Ground-space overlaps and the gap of a qutrit chain with a matrix-product ground state

On an infinite chain with the states |0⟩, |1⟩, |2⟩, Ω has amplitudes ⋯A(s₁)A(s₂)⋯, where
A(0) = [[1,2], [−1,−1]]
A(1) = [[1,1], [1,0]]
A(2) = [[0,1], [−1,2]]
In H = Σhᵢ, each h projects 2 adjacent sites on the kernel of their density matrix in Ω. Bound the bulk gap Δ.

All bounds are rounded outwards (lower ones down, upper ones up). Percentages come from the printed bounds.

The entries of A(s₁)A(s₂) give the 2-site states that occur in Ω:
(1,1): −|00⟩ + 3|01⟩ − 2|02⟩ + 2|11⟩ − |12⟩ − |20⟩ + |21⟩ − |22⟩
(1,2): |01⟩ + 5|02⟩ + |10⟩ + |11⟩ + 3|12⟩ − |20⟩ + 2|22⟩
(2,1): −2|01⟩ + |02⟩ + |10⟩ + |11⟩ − 3|20⟩ + |21⟩ − 2|22⟩
(2,2): −|00⟩ − |01⟩ − 3|02⟩ + 2|10⟩ + |11⟩ + |12⟩ − 4|20⟩ − |21⟩ + 3|22⟩
They span 4 of 9 dimensions. Products of length 2 span all 2×2 matrices and 3 sites have exactly 4 zero-energy states. So on any longer stretch those differ only by their end indices, and Ω is the infinite chain's only one.

Lower bounds. Let εₘ be the least nonzero level of m consecutive terms with open ends. Terms more than 1 apart commute, so their products are ≥ 0, and ‖h‖ ≤ 1. Squaring the block and adding its translates, as Knabe did, then gives Δ ≥ (mεₘ − 1)/(m − 1), which no length below makes positive. Gosset and Mozgunov's weights j(m + 1 − j) on the terms give (35/32)(ε₅ − 1/7) at m = 5. A semidefinite program also finds a γ for which H² − γH splits into positive m-term pieces and positive distant products, so Δ ≥ γ.
m | largest matrix | εₘ ≥ | Gosset–Mozgunov | unknowns in the program | γ | seconds
2 | 27 | 0.2143 | none | 15 | fails (≈ −0.11) | 0.01
3 | 81 | 0.1786 | none | 276 | 0.102 | 0.1
4 | 243 | 0.1574 | none | 3003 | 0.11538 | 9
5 | 729 | 0.1459 | 0.00332 | – | not run | 0.5

The transfer map E(X) = ΣA(s)XA(s)ᵀ is [[2,3,3,6], [0,−1,−2,0], [0,−2,−1,0], [3,−1,−1,5]] on X₁₁,X₁₂,X₂₁,X₂₂. From (x + 3)(x + 1)(x − 1)(x − 8) = 0 its top eigenvalue is λ = 8, with left eigenvector L = [[11,1], [1,22]] and right R = diag(1, 1). The next in modulus is −3, so the correlation length is 1.02.

Inner products of n-site ground states are entries of Eⁿ:
E²: [[22,−9,−9,42], [0,5,4,0], [0,4,5,0], [21,7,7,43]]
E³: [[170,51,51,342], [0,−13,−14,0], [0,−14,−13,0], [171,−1,−1,341]]
E⁴: [[1366,15,15,2730], [0,41,40,0], [0,40,41,0], [1365,175,175,2731]]
E⁵: [[10922,1323,1323,21846], [0,−121,−122,0], [0,−122,−121,0], [10923,839,839,21845]]
They fix δ = ‖G_XY G_YZ − G_XYZ‖, where G projects on the zero-energy states of adjacent stretches X, Y, Z. Following Fannes, Nachtergaele and Werner, cover the chain by blocks XY of m terms, s = |X| = |Z| sites apart. Each is at least εₘ(1 − G), and those projectors add up to an operator with gap at least 1 − 2δ. Averaging over the s placements gives Δ ≥ (s/m)εₘ(1 − 2δ):
2+1+2 sites: δ ≤ 0.74, no bound
2+2+2 sites: δ ≤ 0.298, Δ ≥ (2/3)·0.1786·0.404 ≥ 0.0481
3+2+3 sites: δ ≤ 0.292, Δ ≥ (3/4)·0.1574·0.416 ≥ 0.0491
3+3+3 sites: δ ≤ 0.118, Δ ≥ (3/5)·0.1459·0.764 ≥ 0.0668
Nachtergaele's martingale method instead sorts an excitation by the leftmost site Z at which it leaves the ground space. If YZ has n sites and m terms, X is infinite and δ√n < 1, then Δ ≥ εₘ(1 − δ√n)²/m:
∞+2+1 sites: δ ≤ 0.27, δ√3 ≤ 0.468, Δ ≥ 0.2143·0.532²/2 ≥ 0.0303
∞+3+1 sites: δ ≤ 0.113, δ√4 ≤ 0.226, Δ ≥ 0.1786·0.774²/3 ≥ 0.0356
∞+4+1 sites: δ ≤ 0.0421, δ√5 ≤ 0.095, Δ ≥ 0.1574·0.905²/4 ≥ 0.0322
∞+5+1 sites: δ ≤ 0.016, δ√6 ≤ 0.04, Δ ≥ 0.1459·0.96²/5 ≥ 0.0268

One site has density matrix [[93,10,2], [10,46,−10], [2,−10,125]]/264. A single mode Σₓe^(ikx)(Oₓ − ⟨O⟩)Ω is orthogonal to Ω, so Δ is at most its energy f/S, where f and S are the Fourier sums over all x of ⟨O₀†HOₓ⟩ and of the connected Cₓ = ⟨O₀†Oₓ⟩. Cₓ and S come from unrounded values:
O | ⟨O⟩ | C₀, C₁, C₂ | f | k | S | Δ ≤
|0⟩⟨0| | 31/88 | 0.228, −105/968, 315/7744 | 0.127 − 0.0333 cos k | π | 405/704 | 0.279
|0⟩⟨1| | 5/132 | 0.173, −0.0360, 0.00691 | 0.225 − 0.0492 cos k | π | 985/3696 | 1.03
|0⟩⟨2| | 1/132 | 0.473, 0.0724, 0.0143 | 0.689 + 0.157 cos k | 0 | 0.641 | 1.32
|1⟩⟨0| | 5/132 | 0.351, −0.0360, 0.00691 | 0.567 − 0.0484 cos k | π | 0.445 | 1.39
|1⟩⟨1| | 23/132 | 0.144, 0.0194, 0.00438 | 0.187 + 0.0472 cos k | π | 767/6160 | 1.13
|1⟩⟨2| | −5/132 | 0.472, −0.0190, −0.00919 | 0.593 + 0.0198 cos k | 2π/3 | 0.508 | 1.15
|2⟩⟨0| | 1/132 | 0.352, 0.0724, 0.0143 | 0.373 + 0.0937 cos k | 0 | 0.520 | 0.898
|2⟩⟨1| | −5/132 | 0.173, −0.0190, −0.00919 | 0.1421 + 0.003575 cos k | 2π/3 | 0.2089 | 0.672
|2⟩⟨2| | 125/264 | 0.249, −0.0552, 0.0114 | 0.1721 − 0.01491 cos k | π | 0.3917 | 0.478
Optimizing a plane wave of one tensor that replaces the A's on 1, 2, 3, 4, 5 sites (8, 24, 72, 216, 648 parameters, 3 s) gives Δ ≤ 0.130, 0.11617, 0.11577, 0.11575, 0.11575 at k = π.

So 0.11538 ≤ Δ ≤ 0.11575, a width of 0.32% of the upper bound. Overlapping blocks reach 58% of the upper bound, and the martingale method 31%.